Ground-state bootstrap of a loop of three Josephson junctions

Superconducting islands 1 and 2 and the ground, 0, are joined by the junctions 1–0 (area 0.75), 1–2 (flux phase π) and 2–0. A junction of the default area, 1, has capacitance C and Josephson energy 6, in units of e²/2C. A further capacitance 2C joins each of 1–0 and 2–0. H = 4nᵀc⁻¹n + V, where c is the capacitance matrix in units of C, nⱼ = −i ∂/∂φⱼ counts Cooper pairs, with no cut-off, and
  V = −4.5 cos φ₁ − 6 cos φ₂ + 6 cos(φ₁ − φ₂).
Bound the ground energy E₀ on both sides.

Bounds, including derived ones, are rounded outwards (lower ones down, upper ones up). Gaps and growth factors come from the printed numbers.

Here c = [3.75, −1; −1, 4], so the charging energy is (16n₁² + 8n₁n₂ + 15n₂²)/14. The ground state is invariant under (φ₁, φ₂) → (−φ₁, −φ₂). For an angle θ, write i[H, θ] = 2κm with [θ, m] = i, and V′ = i[m, V]. The stationarity of m sin tθ is the recursion 2κt⟨m cos tθ m⟩ = ⟨V′ sin tθ⟩ − ½κt³⟨cos tθ⟩. For instance, at t = 1:
  θ = φ₁: κ = 8/7, m = n₁ + 0.25n₂, V′ = 4.5 sin φ₁ + 1.5 sin φ₂ − 4.5 sin(φ₁ − φ₂)
    ⟨m cos θ m⟩ = (63 − 16⟨cos φ₁⟩ − 63⟨cos φ₂⟩ − 63⟨cos 2φ₁⟩ − 21⟨cos(φ₁ + φ₂)⟩ + 21⟨cos(φ₁ − φ₂)⟩ + 63⟨cos(2φ₁ − φ₂)⟩)/64
  θ = φ₁ − φ₂: κ = 23/14, m = (12n₁ − 11n₂)/23, V′ = (54 sin φ₁ − 66 sin φ₂ − 138 sin(φ₁ − φ₂))/23
    ⟨m cos θ m⟩ = (−1932 + 924⟨cos φ₁⟩ + 756⟨cos φ₂⟩ − 529⟨cos(φ₁ − φ₂)⟩ − 756⟨cos(2φ₁ − φ₂)⟩ − 924⟨cos(φ₁ − 2φ₂)⟩ + 1932⟨cos(2φ₁ − 2φ₂)⟩)/2116
  θ = φ₂: κ = 15/14, m = (4n₁ + 15n₂)/15, V′ = 1.2 sin φ₁ + 6 sin φ₂ + 4.4 sin(φ₁ − φ₂)
    ⟨m cos θ m⟩ = (420 − 308⟨cos φ₁⟩ − 75⟨cos φ₂⟩ − 84⟨cos(φ₁ + φ₂)⟩ + 84⟨cos(φ₁ − φ₂)⟩ − 420⟨cos 2φ₂⟩ + 308⟨cos(φ₁ − 2φ₂)⟩)/300

For a real periodic F, H is the local energy ε = (H exp F)/exp F plus a positive form in the operators ∂ⱼ − ∂ⱼF. Take
  F = 0.9 cos φ₁ + 1.3 cos φ₂ − 1.2 cos(φ₁ − φ₂)
  ∂₁F = −0.9 sin φ₁ + 1.2 sin(φ₁ − φ₂)
  ∂₂F = −1.3 sin φ₂ − 1.2 sin(φ₁ − φ₂)
  ε = (−7143 − 6288 cos φ₁ − 10308 cos φ₂ + 1296 cos 2φ₁ + 936 cos(φ₁ + φ₂) + 10344 cos(φ₁ − φ₂) + 2535 cos 2φ₂ − 2592 cos(2φ₁ − φ₂) − 3432 cos(φ₁ − 2φ₂) + 3312 cos(2φ₁ − 2φ₂))/2800
A sum of squares proves ε ≥ −6.39, so E₀ ≥ −6.39. With more harmonics,
  F = 1.01 cos φ₁ + 1.39 cos φ₂ − 1.53 cos(φ₁ − φ₂) + 0.01 cos(2φ₁ − φ₂) + 0.08 cos(φ₁ − 2φ₂) − 0.06 cos(2φ₁ − 2φ₂)
  ε = (−998653 − 451688 cos φ₁ − 808056 cos φ₂ + 161270 cos 2φ₁ + 111640 cos(φ₁ + φ₂) + 715952 cos(φ₁ − φ₂) + 276887 cos 2φ₂ − 321576 cos(2φ₁ − φ₂) − 342786 cos(φ₁ − 2φ₂) + 5656 cos(3φ₁ − φ₂) + 442881 cos(2φ₁ − 2φ₂) + 57824 cos(φ₁ − 3φ₂) − 39798 cos(3φ₁ − 2φ₂) − 119928 cos(2φ₁ − 3φ₂) + 63 cos(4φ₁ − 2φ₂) + 85128 cos(3φ₁ − 3φ₂) + 3840 cos(2φ₁ − 4φ₂) − 840 cos(4φ₁ − 3φ₂) − 6528 cos(3φ₁ − 4φ₂) + 3312 cos(4φ₁ − 4φ₂))/280000
Now ε ≥ −6.12, so E₀ ≥ −6.12.

At level L, an operator O combines products of up to L of V's exponentials, and of up to L − 1 with one nⱼ. Every state has ⟨O†O⟩ ≥ 0, and the ground state is stationary and has ⟨O†[H, O]⟩ ≥ 0 too. The least and greatest ⟨H⟩ that they allow bound E₀, by exactly checked semidefinite duals. The gap is from the lower bound to the best trial energy, relative to the zero-point energy, E₀ − min V ≈ 2.82.

L | operators | lower, from ⟨O†O⟩ alone | lower | upper | gap | seconds
1 | 9 | −6.38 | −6.14 | none | 0.16 | 0.07
2 | 33 | −5.730 | −5.689 | −4.98 | 0.0040 | 0.3
3 | 75 | −5.6866 | −5.677857 | −5.41 | 1.8×10⁻⁵ | 4

Trial states give E₀ ≤ −5.12 (a product state) and E₀ ≤ −5.677805 (all |nⱼ| ≤ 15). The bootstrap's upper bound can't pass about −5.619, the ground energy with n shifted by (0.5, 0), whose commutators are the same. With constraints left out at level 2:

restriction | lower | distance from the best trial energy grows by
no exponential multiplies an nⱼ | −5.770 | ×8.2
only multiples of one term's angle | −5.702 | ×2.2
no product of two exponentials | −5.755 | ×6.9
no new operator uses φ₁ − φ₂ | −5.755 | ×6.9
no new operator uses φ₂ | −5.740 | ×5.6

The constraints bound other means too. The last two columns are uncertified.

mean of | certified at level 2, with ⟨H⟩ ≤ the trial energy | an optimum of ⟨O†O⟩ ≥ 0 at level 1 | product state
cos φ₁ | [−0.14, −0.02] | 0.15 | 0.16
cos(φ₁ − φ₂) | [−0.590, −0.520] | −0.52 | −0.36
cos φ₂ | [0.626, 0.668] | 0.59 | 0.63
n₁² | [0.347, 0.434] | 0.35 | 0.56
n₁n₂ | [−0.402, −0.317] | −0.29 | 0 within 10⁻⁴
n₂² | [0.841, 0.922] | 0.65 | 0.83

The mean of −4.5 cos φ₁ is provably positive, so that term is frustrated. O = −sin φ₁ + 0.9 sin φ₂ − 0.5 sin(φ₁ − φ₂) has zero mean, ⟨O[H, O]⟩ ≤ 1.263 and ⟨O²⟩ ≥ 2.338, so E₁ − E₀ ≤ 0.541 (diagonalization gives 0.398). With a flux phase of 0 on junction 1–2 instead, level 2 and a trial state put E₀ in [−12.0994, −12.0983], lower by at least 6.42. With a flux phase of π/2 on junction 1–2 instead, level 2 and a trial state put E₀ in [−10.24976, −10.24882], lower by at least 4.57. The harmonic approximation min V + ½Σω, with min V ≈ −8.5 and ω ≈ 2.27, 4.21, gives −5.26, which is provably too high.